Bazley's bounds for two fermions on a ring, with Rydberg-dressed repulsion

Two spin-polarized fermions on a ring have H = ½(p₁² + p₂²) + V, with V = 80/(1 + r⁶) along the chord r, for unit radius. E is the lowest level with total angular momentum 1.

Bounds are rounded outwards (lower ones down, upper ones up). Gaps come from the printed numbers.

Write the state as f(r) times the free state with momenta 0 and 1. On f, H = 1/2 + K + V, and means ⟨…⟩ have the weight r²/(4 − r²)^(1/2) on [0, 2]. Here Krᵏ = ¼k(k + 2) rᵏ − k(k + 1) rᵏ⁻², so Kr² = −6 + 2r². ⟨Krᵏ⟩ = 0 gives ⟨r²⟩ = 3, ⟨r⁴⟩ = 10, ⟨r⁶⟩ = 35, ⟨r⁸⟩ = 126 and ⟨r¹⁰⟩ = 462.

K has eigenfunctions f₀ = 1 and f₁ = 1 − (1/3)r², at 0 and 2, and ⟨f₁²⟩ = ⟨1 − (2/3)r² + (1/9)r⁴⟩ = 1 − 2 + 10/9 = 1/9. If P projects on the first n, Schwarz's inequality gives Bazley's V ≥ P(PV⁻¹P)⁻¹P. K plus this smaller operator is an n × n matrix with all other levels untouched, so its levels are lower bounds. V⁻¹ = (1 + r⁶)/80 needs
⟨f₀|1 + r⁶|f₀⟩ = ⟨1 + r⁶⟩ = 1 + 35 = 36
⟨f₀|1 + r⁶|f₁⟩ = ⟨1 − (1/3)r² + r⁶ − (1/3)r⁸⟩ = 1 − 1 + 35 − 42 = −7
⟨f₁|1 + r⁶|f₁⟩ = ⟨1 − (2/3)r² + (1/9)r⁴ + r⁶ − (2/3)r⁸ + (1/9)r¹⁰⟩ = 22/9.
Normalized, V⁻¹ ≈ [[0.4500, −0.2625], [−0.2625, 0.2750]], which is inverted before rounding.
n = 1 gives the level 80/36 ≈ 2.222, but f₁ stays at 2, so only E − 1/2 ≥ 2.
For n = 2, inverting and adding K gives [[5.0142, 4.7863], [4.7863, 10.2051]], with lowest eigenvalue 7.60965 − √(2.59545² + 4.7863²) ≈ 2.165 < 6, so E − 1/2 ≥ 2.164.

Rayleigh–Ritz in the same functions gives upper bounds. Here are the bounds on E − 1/2, with gaps relative to V's shift of this level, about 2.23.
n | lower | upper | gap
1 | 2.000 | 7.978 | 268%
2 | 2.164 | 2.457 | 13%
4 | 2.2341 | 2.2359 | 0.081%
8 | 2.2348220 | 2.2348316 | 0.00043%
16 | 2.23482937961 | 2.23482938002 | 1.8×10⁻⁸%
Altogether 2.73482937961 ≤ E ≤ 2.73482938002.